Anticommuting sets for a compass model in a field on an infinite decorated chain of three sites per cell

Each site has a spin ½ with Pauli matrices X, Y, Z, and a string is a product of these. H is the sum of h over all shifts of the site numbers by multiples of 3. Enclose the ground-state energy per cell, e₀, for
  (a) h = −2X₁X₃ − Y₁Y₅ − X₂X₃ − Z₂Z₄ − 2X₂X₅ − Y₁ − Y₂ − Y₃
  (b) h = 2X₁X₃ + 4Y₁Y₅ + 4Z₂Z₃ + 4Z₂Z₄ + X₂X₅ − Z₁ − Z₂ − 2Z₃
  (c) h = −X₁X₃ − Z₁Z₅ − Y₂Y₃ − Z₂Z₄ − X₂X₅ − Z₁ − Z₂ − Z₃

Bounds are rounded outwards (lower ones down, upper ones up). Percentages come from the rounded numbers as printed.

(a) Giving each term its own lowest eigenvalue, e₀ ≥ −10. After averaging the state over shifts, a string and its shifts have the same mean. These terms anticommute:
  X₁X₃ with Y₁Y₅, Y₁, Y₃
  Y₁Y₅ with X₂X₅, X₅X₆, Z₅Z₇, X₅X₈
  X₂X₃ with Z₂Z₄, Y₂, Y₃
  Z₂Z₄ with X₂X₅, Y₂, X₄X₆, Y₄Y₈, Y₄
  X₂X₅ with Y₂, Z₅Z₇, Y₅
A sum Σ aP of mutually anticommuting strings squares to Σ a², so it is at least −√(Σ a²). Splitting the terms into such groups,
  −Y₂ − X₂X₃ ≥ −√(1 + 1) = −√2
  −2X₁X₃ − Y₃ ≥ −√(4 + 1) = −√5
  −2X₂X₅ − Y₁Y₅ − Z₅Z₇ ≥ −√(4 + 1 + 1) = −√6
  −Y₁ ≥ −1
and e₀ ≥ −1 − √2 − √5 − √6 ≥ −7.0998.

Putting a = ⟨P⟩ gives Σ⟨P⟩² ≤ 1 on any such set. These inequalities can be added with weights, even where the sets overlap. The weighted sets
  3 × {X₁X₃, Y₃}
  2 × {X₂X₃, Y₃}
  2 × {X₂X₃, Z₂Z₄, Y₂}
  3 × {Z₂Z₄, X₂X₅, Y₂}
  5 × {Z₂Z₄, X₄X₆, Y₄}
  5 × {Y₁Y₅, X₂X₅, Z₅Z₇}
add up to 8⟨X₁X₃⟩² + 5⟨Y₁Y₅⟩² + 4⟨X₂X₃⟩² + 15⟨Z₂Z₄⟩² + 8⟨X₂X₅⟩² + 5⟨Y₁⟩² + 5⟨Y₂⟩² + 5⟨Y₃⟩² ≤ 20. By Cauchy–Schwarz, with each squared coupling divided by its coefficient in that sum,
  ⟨h⟩² ≤ 20·(4/8 + 1/5 + 1/4 + 1/15 + 4/8 + 1/5 + 1/5 + 1/5) = 127/3,
so e₀ ≥ −6.5065.

For an upper bound, take the state (unnormalized, with Z = 1 on ↑), repeated every three sites:
  (4 + 3i)|↑↑↑⟩ − 7|↑↑↓⟩ + (−6 + i)|↑↓↑⟩ + (3 − 3i)|↑↓↓⟩ + (−4 − i)|↓↑↑⟩ + (6 − 2i)|↓↑↓⟩ + (6 − 4i)|↓↓↑⟩ + (−2 + 5i)|↓↓↓⟩ on sites 2, 4 and 6, with ⟨X₂⟩ = −244/267, ⟨Y₂⟩ = 98/267, ⟨Y₄⟩ = 182/267, ⟨X₆⟩ = −206/267, ⟨Y₆⟩ = 48/89, ⟨Z₂Z₄⟩ = 43/267, ⟨X₄X₆⟩ = 184/267
A term's mean is the product of its parts' means in the blocks. This gives ⟨h⟩ = −2·(184/267) − (182/267)·(98/267) − (−244/267)·(−206/267) − 43/267 − 2·(−244/267)·(−244/267) − 182/267 − 98/267 − 48/89 ≤ −5.7528.

Hence −6.5065 ≤ e₀ ≤ −5.7528, a gap of 13% of the trial energy's depth below the spectrum's mean (at 0). A ring of 12 sites gives −5.829 (uncertified).

(b) Term by term, e₀ ≥ −19. These terms anticommute:
  X₁X₃ with Y₁Y₅, Z₂Z₃, Z₁, Z₃
  Y₁Y₅ with X₂X₅, Z₁, Z₅Z₆, Z₅Z₇, X₅X₈, Z₅
  Z₂Z₃ with X₂X₅
  Z₂Z₄ with X₂X₅, X₄X₆, Y₄Y₈
  X₂X₅ with Z₂, Z₅Z₆, Z₅Z₇, Z₅
Grouping the terms,
  4Z₂Z₃ + X₂X₅ ≥ −√(16 + 1) = −√17
  4Z₂Z₄ + 2X₄X₆ + 4Y₄Y₈ ≥ −√(16 + 4 + 16) = −6
  −Z₁ − Z₂ − 2Z₃ ≥ −4 (term by term)
and e₀ ≥ −10 − √17 ≥ −14.1232.

The weighted sets
  2 × {X₁X₃, Z₃}
  1 × {X₁X₃, Y₁Y₅, Z₁}
  1 × {Y₁Y₅, X₂X₅, Z₅}
  4 × {Y₁Y₅, X₂X₅, Z₅Z₆}
  4 × {Z₂Z₄, X₄X₆, Y₄Y₈}
add up to 7⟨X₁X₃⟩² + 10⟨Y₁Y₅⟩² + 4⟨Z₂Z₃⟩² + 4⟨Z₂Z₄⟩² + 5⟨X₂X₅⟩² + ⟨Z₁⟩² + ⟨Z₂⟩² + 2⟨Z₃⟩² ≤ 12. By Cauchy–Schwarz,
  ⟨h⟩² ≤ 12·(4/7 + 16/10 + 16/4 + 16/4 + 1/5 + 1 + 1 + 4/2) = 6036/35,
so e₀ ≥ −13.1323.

For an upper bound, take the state, repeated every three sites:
  6|↑↓↑⟩ − |↓↑↑⟩ on sites 1, 5 and 6, with ⟨X₁⟩ = ⟨X₅⟩ = ⟨X₆⟩ = 0, ⟨Z₁⟩ = 35/37, ⟨Z₅⟩ = ⟨Z₅Z₆⟩ = −35/37, ⟨Z₆⟩ = 1, ⟨Y₁Y₅⟩ = −12/37
This gives ⟨h⟩ = 4·(−12/37) + 4·(−35/37) + 4·(−35/37)·(35/37) − 35/37 + 35/37 − 2 ≤ −10.6603.

Hence −13.1323 ≤ e₀ ≤ −10.6603, a gap of 23% of the trial energy's depth below the spectrum's mean (at 0). A ring of 12 sites gives −10.896.

(c) Term by term, e₀ ≥ −8. These terms anticommute:
  X₁X₃ with Z₁Z₅, Y₂Y₃, Z₁, Z₃
  Z₁Z₅ with X₂X₅, Y₅Y₆, X₅X₈
  Y₂Y₃ with Z₂Z₄, X₂X₅, Z₂, Z₃
  Z₂Z₄ with X₂X₅, X₄X₆
  X₂X₅ with Z₂, Y₅Y₆, Z₅Z₇, Z₅
Grouping the terms,
  −X₁X₃ − Z₃ ≥ −√(1 + 1) = −√2
  −Y₂Y₃ − Z₂Z₄ − X₂X₅ ≥ −√(1 + 1 + 1) = −√3
  −Z₁ − Z₂ − Z₁Z₅ ≥ −3 (term by term)
and e₀ ≥ −3 − √2 − √3 ≥ −6.1463.

The weighted sets
  1 × {X₁X₃, Z₁}
  1 × {X₁X₃, Y₂Y₃, Z₃}
  1 × {Y₂Y₃, Z₂Z₄, X₂X₅}
  1 × {Y₂Y₃, X₂X₅, Z₂}
  1 × {Z₁Z₅, X₂X₅, Y₅Y₆}
add up to 2⟨X₁X₃⟩² + ⟨Z₁Z₅⟩² + 4⟨Y₂Y₃⟩² + ⟨Z₂Z₄⟩² + 3⟨X₂X₅⟩² + ⟨Z₁⟩² + ⟨Z₂⟩² + ⟨Z₃⟩² ≤ 5. By Cauchy–Schwarz,
  ⟨h⟩² ≤ 5·(1/2 + 1 + 1/4 + 1 + 1/3 + 1 + 1 + 1) = 365/12,
so e₀ ≥ −5.5152.

For an upper bound, start from the state with Z₁ = Z₂ = Z₃ = 1, repeated every three sites. With c = cos θ and s = sin θ, U = exp(iθG/2) has U†PU = cP + i·sPG if P anticommutes with G. Apply U, with all its repeats, in turn for
  G = X₁Y₃, c₁ = 24/25, s₁ = −7/25
  G = X₂Y₃, c₂ = 40/41, s₂ = 9/41
Only products of the fixed strings have nonzero means in the starting state, so ⟨X₁X₃⟩ = −s₁c₂ = 56/205, ⟨Z₁Z₅⟩ = ⟨Z₂Z₄⟩ = ⟨Z₃⟩ = c₁c₂ = 192/205, ⟨Y₂Y₃⟩ = s₂ = 9/41, ⟨X₂X₅⟩ = 0, ⟨Z₁⟩ = c₁ = 24/25, ⟨Z₂⟩ = c₂ = 40/41. This gives ⟨h⟩ = −56/205 − 192/205 − 9/41 − 192/205 − 24/25 − 40/41 − 192/205 = −5369/1025 ≤ −5.2380.

Hence −5.5152 ≤ e₀ ≤ −5.2380, a gap of 5.3% of the trial energy's depth below the spectrum's mean (at 0). A ring of 12 sites gives −5.330.